Error bounds on the C5–C6 π bond order in [NH₂CHCHCHCHCHNH₂]⁺

C₅H₉N₂⁺ is the planar all-trans zigzag NH₂–CH–CH–CH–CH–CH–NH₂, numbered 1 to 7 in that order. Its chain bonds lie in the yz plane at ±30° to +y, with the even atoms towards +z, and all its angles are 120°. Its bonds, and their symmetric copies, are N1–C2 = 1.33, C2–C3 = 1.40, C3–C4 = 1.40, N–H = 1.01 and C–H = 1.09 Å. Ĥ is the Coulomb Hamiltonian of 8 π electrons (44 more are frozen) in 7 orbitals: π₁² π₂² π₃² π₄² of Hartree–Fock (RHF) in cc-pVDZ, and the 3 virtual π combinations closest to the STO-3G space. Its rounded integrals define a finite-basis problem, not the continuum one. Energies are in mEh, with totals counted from E(RHF) = −303.284 Eh. The Fock levels are π₁ −687 (24% each on N1 and N7), π₂ −675 (31% each on N1 and N7), π₃ −568 (30% on C4), π₄ −436 (31% each on C3 and C5), π₅ −26 (33% on C4), π₆ 131 (29% each on C2 and C6) and π₇ 244 (31% on C4). Percentages are uncertified weights of orbitals on atoms and, below, of vectors in excitations i → a of the RHF determinant (only the largest are listed).

ψ is the lowest of 254 ¹A₁ states (in C₂v), and A is the C5–C6 π bond order, ½(u†v + v†u) summed over spin, for their atomic p_x orbitals u and v, averaged over its C₂v images. Operators are projected on these states. Atomic orbitals are the valence STO-3G functions, projected on the active orbitals and Löwdin-orthogonalized. Enclose ⟨A⟩ in ψ from the means E, a and standard deviations σ, Δ of Ĥ, A in trial states φ: the normalized Møller–Plesset wavefunctions through a given order. A sharp floor under the second level may be used. Bounds are rounded outwards. Widths are taken from the printed bounds; other table entries, intermediate steps and diagnostics use unrounded values.

As an exception, ratios quoted in the text come from the printed numbers. Bounds on sin θ are rounded up, and the worst-case cos θ down.

The one-electron matrix of A has the rounded eigenvalues −0.25 (×2), 0 (×3), 0.25 (×2). Filling the unrounded ones from either end with 4 pairs gives A₋ = −1 ≤ A ≤ A₊ = 1. Shell by shell, RHF gives 2×0.1095 (π₁) + 2×0.0730 (π₂) + 2×0.0044 (π₃) + 2×0.1378 (π₄) ≈ 0.649. The determinant's Δ² = 2×0.107² (π₃ → π₅) + 2×0.100² (π₄ → π₆) + 2×0.0864² (π₁ → π₅) + 2×0.0684² (π₃ → π₇) + 2×0.0447² (π₁ → π₇) + 2×0.0268² (π₂ → π₆) ≈ 0.27², and its σ² = 204² is 11% π₁ π₂ → π₅ π₆, 8.4% π₃ π₄ → π₆ π₇ and 7.3% π₄² → π₆². The second ¹A₁ level (42% π₃ → π₅), rounded down, is β = 251. A verified Cholesky factorization of Ĥ − β plus a rank-one term proves that only ψ lies below it (this step needs the whole matrix, and is not timed below).

Write ψ = φ cos θ + χ sin θ, with χ ⊥ φ. Any admixture of levels above β adds to the spread of φ's energy, so (Temple, Eckart) tan θ ≤ σ/(β − E), which for order 1 is 71.01/(251 + 38.9): at worst, sin θ = 0.238 and cos θ = 0.9712. If B ⪰ 0 has mean b in φ, Cauchy–Schwarz gives ⟨B⟩ ≥ ⟨ψ|B|φ⟩²/b ≥ (b cos θ − Δ sin θ)²/b for a positive bracket (Weinhold). Here a = 0.640 and Δ = 0.2680. For B = A + 1 the bracket is 1.640×0.9712 − 0.2680×0.238 = 1.529, so ⟨A⟩ ≥ −1 + 1.529²/1.640 ≈ 0.42. For B = 1 − A the bracket is 0.360×0.9712 − 0.2680×0.238 = 0.286, so ⟨A⟩ ≤ 1 − 0.286²/0.360 ≈ 0.78.

The same steps for each trial state, with the milliseconds taken to find it, give:
φ | dimension | ms | E | σ | a | Δ | sin θ ≤ | lower | upper
RHF | 1 | <0.1 | 0.0 | 204 | 0.649 | 0.270 | 0.632 | −0.26 | 0.98
order 1 | 49 | <0.1 | −38.9 | 71.0 | 0.640 | 0.268 | 0.238 | 0.42 | 0.78
order 2 | 218 | <0.1 | −44.0 | 34.2 | 0.634 | 0.273 | 0.116 | 0.55 | 0.70
order 3 | 254 | 0.1 | −45.2 | 18.4 | 0.631 | 0.276 | 0.0620 | 0.590 | 0.666
order 4 | 254 | 0.2 | −45.5 | 10.2 | 0.629 | 0.278 | 0.0344 | 0.608 | 0.649
order 6 | 254 | 0.2 | −45.6 | 3.17 | 0.628 | 0.280 | 0.0107 | 0.621 | 0.634
order 8 | 254 | 0.3 | −45.6 | 0.948 | 0.6274 | 0.280 | 0.00320 | 0.6256 | 0.6293

The RHF value, 0.64949, is first excluded by order 4, and order 8 proves that correlation in this space lowers ⟨A⟩ by 0.0201 to 0.0239. The width at order 8 is 17% of 0.0223, the distance from RHF's 0.6495 to the uncertified true 0.6272.

Diagonalization (uncertified) gives E₀ = −45.63 and ⟨A⟩ = 0.62724, and locates the slack. For some of the trial states, the table compares the bound on sin θ that an exact E₀ would allow with the true value, and then shows what the error χ is made of and how much it changes ⟨A⟩:
φ | E − E₀ | Eckart's √((E − E₀)/(β − E₀)) | true sin θ | χ | unsigned cosine of χ and (A − a)φ | linear term, sin 2θ ⟨χ, Aφ⟩ | ⟨A⟩ − a
order 1 | 6.7 | 0.16 | 0.11 | 50% doubles | 0.16 | −0.0092 | −0.013
order 2 | 1.7 | 0.076 | 0.055 | 43% doubles | 0.19 | −0.0057 | −0.0066
order 3 | 0.48 | 0.041 | 0.030 | 43% doubles | 0.21 | −0.0034 | −0.0037
order 4 | 0.14 | 0.022 | 0.016 | 44% doubles | 0.22 | −0.0020 | −0.0021
order 6 | 0.013 | 0.0066 | 0.0047 | 45% doubles | 0.24 | −0.00062 | −0.00063

At order 2, the bound on sin θ is 2.1 times the truth: it allows for an error only 297 above E₀, while the root-mean-square excitation is 618.

With order 8's sin θ ≤ 0.00320, the same quantity at some other places (* averaged over equivalent places) is bounded too:
place | range | RHF | a | Δ | lower | upper
N1–C2* | [−1, 1] | 0.6273 | 0.6256 | 0.290 | 0.6237 | 0.6275
C3–C4* | [−0.71, 0.71] | 0.6198 | 0.6063 | 0.215 | 0.6049 | 0.6077

This proves the order C3–C4 < {N1–C2, C5–C6}.

Varying C3–C4, with new orbitals, order 8 gives:
C3–C4 | β − E | σ | sin θ ≤ | range | a | Δ | lower | upper
1.20 Å | 312 | 0.706 | 0.00227 | [−1, 1] | 0.5928 | 0.283 | 0.5915 | 0.5942
1.40 Å | 297 | 0.948 | 0.00320 | [−1, 1] | 0.6274 | 0.280 | 0.6256 | 0.6293
1.50 Å | 284 | 1.11 | 0.00391 | [−1, 1] | 0.6446 | 0.279 | 0.6423 | 0.6468
1.70 Å | 248 | 1.46 | 0.00591 | [−1, 1] | 0.6805 | 0.277 | 0.6771 | 0.6838

So ⟨A⟩ rises at each step from 1.20 Å to 1.70 Å.